A donor in a parabolic wire and a transverse magnetic field

The confinement has ω_x = 0.25 and ω_z = 0.25, and B = 1 lies along z. In effective atomic units and without spin, H = ½(p + A)² + 0.03125x² + 0.03125z² − 1/r, with A = (0, x, 0). Enclose E, the lowest level with odd parity under (x, y) → (−x, −y) and odd parity under z → −z, in the 3D continuum.

Bounds, including intermediate ones, are rounded outwards (lower ones down, upper ones up). Gaps and percentages come from the printed numbers.

Expanded, H = H₀ − 1/r with H₀ = ½p² + 0.53125x² + 0.03125z² + x p_y. Its normal modes have Ω⁴ − 1.0625Ω² = 0, or Ω = 0 and 1.0308; Ω = 0.25 along z, with one quantum of 0.25 for the odd parity. So its spectrum in the sector starts at E₀ ≈ 0.8904.

By the diamagnetic inequality in the half-space z > 0, 0.2(p + A)² − 1/r ≥ −0.125/0.4. The rest of H is at least 0.6057, so E ≥ 0.2932. Giving 0.027p² to the attraction puts its level n = 3 at −(1/18)/0.054. Then H₀ − 0.027p² has Ω⁴ − 1.00513Ω² = 0, or Ω = 0 and 1.0026; Ω = 0.24316 along z, with one quantum of 0.24316 for the odd parity, so it's at least 0.8660. Together, E ≥ −0.1629. From above, the trial function r² e^(−λr) with nℓ, m = 3d, −1 has ⟨H⟩ = 0.5λ² − (1/3)λ − 0.5 + 2.3125/λ², and λ = 1.6 gives E ≤ 1.1500.

To prove E ≥ ε, show that H − ε has no negative eigenvalue. For a share t of the kinetic energy, write H − ε = [t(p² + λ²)/2 − 1/r] + W. The bracket is diagonal in the Sturmians, which are Coulomb functions with the common exponent λ and ⟨1/r⟩ = 1. Its entries are tλn − 1, with n = radial nodes + ℓ + 1, so only the first few are negative. If W ≥ 0, then W ≥ WP(PWP)⁻¹PW for any projector P (Aronszajn), and with P on a few Sturmians that leaves a finite matrix.

Now P takes all Sturmians with n ≤ N. The upper bound is Rayleigh–Ritz's in the same shells, with its own λ, and both are checked in interval arithmetic.
N | functions | λ | t | lower | upper | gap/binding | seconds, given λ
3 | 2 | 5 | 0.053 | 0.20 | 0.96 | 2.2 | 0.02
4 | 4 | 4.5 | 0.05 | 0.36 | 0.85 | 1.4 | 0.02
5 | 10 | 4 | 0.051 | 0.459 | 0.68 | 0.63 | 0.02
7 | 28 | 4 | 0.0445 | 0.513 | 0.580 | 0.19 | 0.03
9 | 60 | 4 | 0.0426 | 0.528 | 0.554 | 0.075 | 0.05
12 | 140 | 4 | 0.0418 | 0.5359 | 0.5434 | 0.021 | 0.2
16 | 336 | 4 | 0.0414 | 0.5397 | 0.54155 | 0.0053 | 0.9
18 | 480 | 4 | 0.041 | 0.54078 | 0.54146 | 0.0019 | 1
With E₀ ≈ 0.890388, the binding energy obeys 0.34892 ≤ E₀ − E ≤ 0.34961, and relative gaps use its lower end. The earlier lower bounds fall short of the best upper one by 71% (diamagnetic inequality) and 202% (shared kinetic energy).

Keeping only the lowest angular momenta, at N = 12 and the same λ, with t searched afresh:
max ℓ | its weight in ψ at N = 18 (uncertified) | lower | upper
2 | 0.7867 | 0.450 | 0.80
4 | 0.1785 | 0.520 | 0.605
6 | 0.0292 | 0.5322 | 0.558
8 | 0.0047 | 0.5354 | 0.5462

The best Ritz function's moments (uncertified), with the first trial's in brackets, are ⟨1/r⟩ ≈ 0.398 (0.533), ⟨x²⟩ ≈ 1.25 (1.56), ⟨y²⟩ ≈ 2.52 (1.56), ⟨z²⟩ ≈ 4.62 (2.34) and ⟨L_z⟩ ≈ −0.500 (−1.00).

Other levels, bounded the same way:
sector | level | lower | upper | level − E ≥ | ≤
even m, even in z | 1 | −0.29391 | −0.29385 | −0.83537 | −0.83463
even m, odd in z | 1 | 0.42637 | 0.42657 | −0.11509 | −0.11421
odd m, even in z | 1 | 0.13259 | 0.13336 | −0.40887 | −0.40742

Varying B:
B | E₀ | binding at least | at most
0.35 | 0.5901 | 0.24262 | 0.24280
0.7 | 0.7467 | 0.30979 | 0.31031
1 | 0.8904 | 0.34892 | 0.34961
1.4 | 1.086 | 0.3860 | 0.3876